The least kinetic energy at given moments

(a) A state of a particle on the line has ⟨t⟩ = 13/44, ⟨t²⟩ = 65/154, ⟨t³⟩ = 57/308 and ⟨t⁴⟩ = 64/231, where t = tanh x. Bound the least possible value T of ‖∇ψ‖² for such a state, with ‖ψ‖ = 1.
(b) As in (a), with ⟨t⟩ = 17/89, ⟨t²⟩ = 67/267, ⟨t³⟩ = 23/267 and ⟨t⁴⟩ = 353/2937.

Bounds are rounded outwards (lower ones down, upper ones up). Gaps and percentages come from the rounded numbers as printed.

(a) Every real W(x) gives T ≥ ⟨W′ − W²⟩. For W = ΣaᵢWᵢ that is a·b − a·Ma, with bᵢ = ⟨Wᵢ′⟩ and Mᵢⱼ = ⟨WᵢWⱼ⟩, and it is largest at Ma = b/2.

Take W₁ = 1:
  b₁ = 0
  M₁₁ = 1
That gains nothing.

Add W₂ = t:
  b₂ = ⟨−t² + 1⟩ = −65/154 + 1 = 89/154
  M₁₂ = ⟨t⟩ = 13/44
  M₂₂ = ⟨t²⟩ = 65/154
The best field is W = 3916t/4537 − 89/349, so T ≥ ((3916/4537)·(89/154))/2 = 7921/31759 > 0.2494.

Add W₃ = t²:
  b₃ = ⟨−2t³ + 2t⟩ = −57/154 + 13/22 = 17/77
  M₁₃ = ⟨t²⟩ = 65/154
  M₂₃ = ⟨t³⟩ = 57/308
  M₃₃ = ⟨t⁴⟩ = 64/231
The best field is W = 106911t²/161443 + 120070t/161443 − 80600/161443, so T ≥ ((120070/161443)·(89/154) + (106911/161443)·(17/77))/2 > 0.2880.

The given moments are those of ψ = (1 + t/2 + t²/2)φ with φ = sech x, as follows from (n + 2)⟨tⁿ⁺¹⟩ = n⟨tⁿ⁻¹⟩ under φ². In those averages
  norm = ⟨t⁴/4 + t³/2 + 5t²/4 + t + 1⟩ = 1/20 + 5/12 + 1 = 22/15
  kinetic = ⟨9t⁶/4 + 3t⁵ + t⁴ − 3t³/2 − t² + 1/4⟩ = 9/28 + 1/5 − 1/3 + 1/4 = 46/105
so T ≤ (46/105)/(22/15) = 23/77 < 0.2988.

So 0.2880 ≤ T ≤ 0.2988, a gap of 3.6% of the upper bound. The successive lower bounds 0.2494 and 0.2880 reach 83% and 96.4% of it.

(b) Take W₁ = 1:
  b₁ = 0
  M₁₁ = 1
That gains nothing.

Add W₂ = t:
  b₂ = ⟨−t² + 1⟩ = −67/267 + 1 = 200/267
  M₁₂ = ⟨t⟩ = 17/89
  M₂₂ = ⟨t²⟩ = 67/267
The best field is W = 2225t/1274 − 425/1274, so T ≥ ((2225/1274)·(200/267))/2 = 1250/1911 > 0.6541.

Add W₃ = t²:
  b₃ = ⟨−2t³ + 2t⟩ = −46/267 + 34/89 = 56/267
  M₁₃ = ⟨t²⟩ = 67/267
  M₂₃ = ⟨t³⟩ = 23/267
  M₃₃ = ⟨t⁴⟩ = 353/2937
The best field is W = 107019t²/141475 + 228013t/141475 − 70408/141475, so T ≥ ((228013/141475)·(200/267) + (107019/141475)·(56/267))/2 > 0.6829.

The given moments are those of ψ = (1 + t/2 + t²/2)φ with φ = sech²x, as follows from (n + 4)⟨tⁿ⁺¹⟩ = n⟨tⁿ⁻¹⟩ under φ². In those averages
  norm = ⟨t⁴/4 + t³/2 + 5t²/4 + t + 1⟩ = 3/140 + 1/4 + 1 = 89/70
  kinetic = ⟨4t⁶ + 6t⁵ + 25t⁴/4 + t³ − t²/2 − t + 1/4⟩ = 4/21 + 15/28 − 1/10 + 1/4 = 92/105
so T ≤ (92/105)/(89/70) = 184/267 < 0.6892.

So 0.6829 ≤ T ≤ 0.6892, a gap of 0.91% of the upper bound. The successive lower bounds 0.6541 and 0.6829 reach 94.9% and 99.09% of it.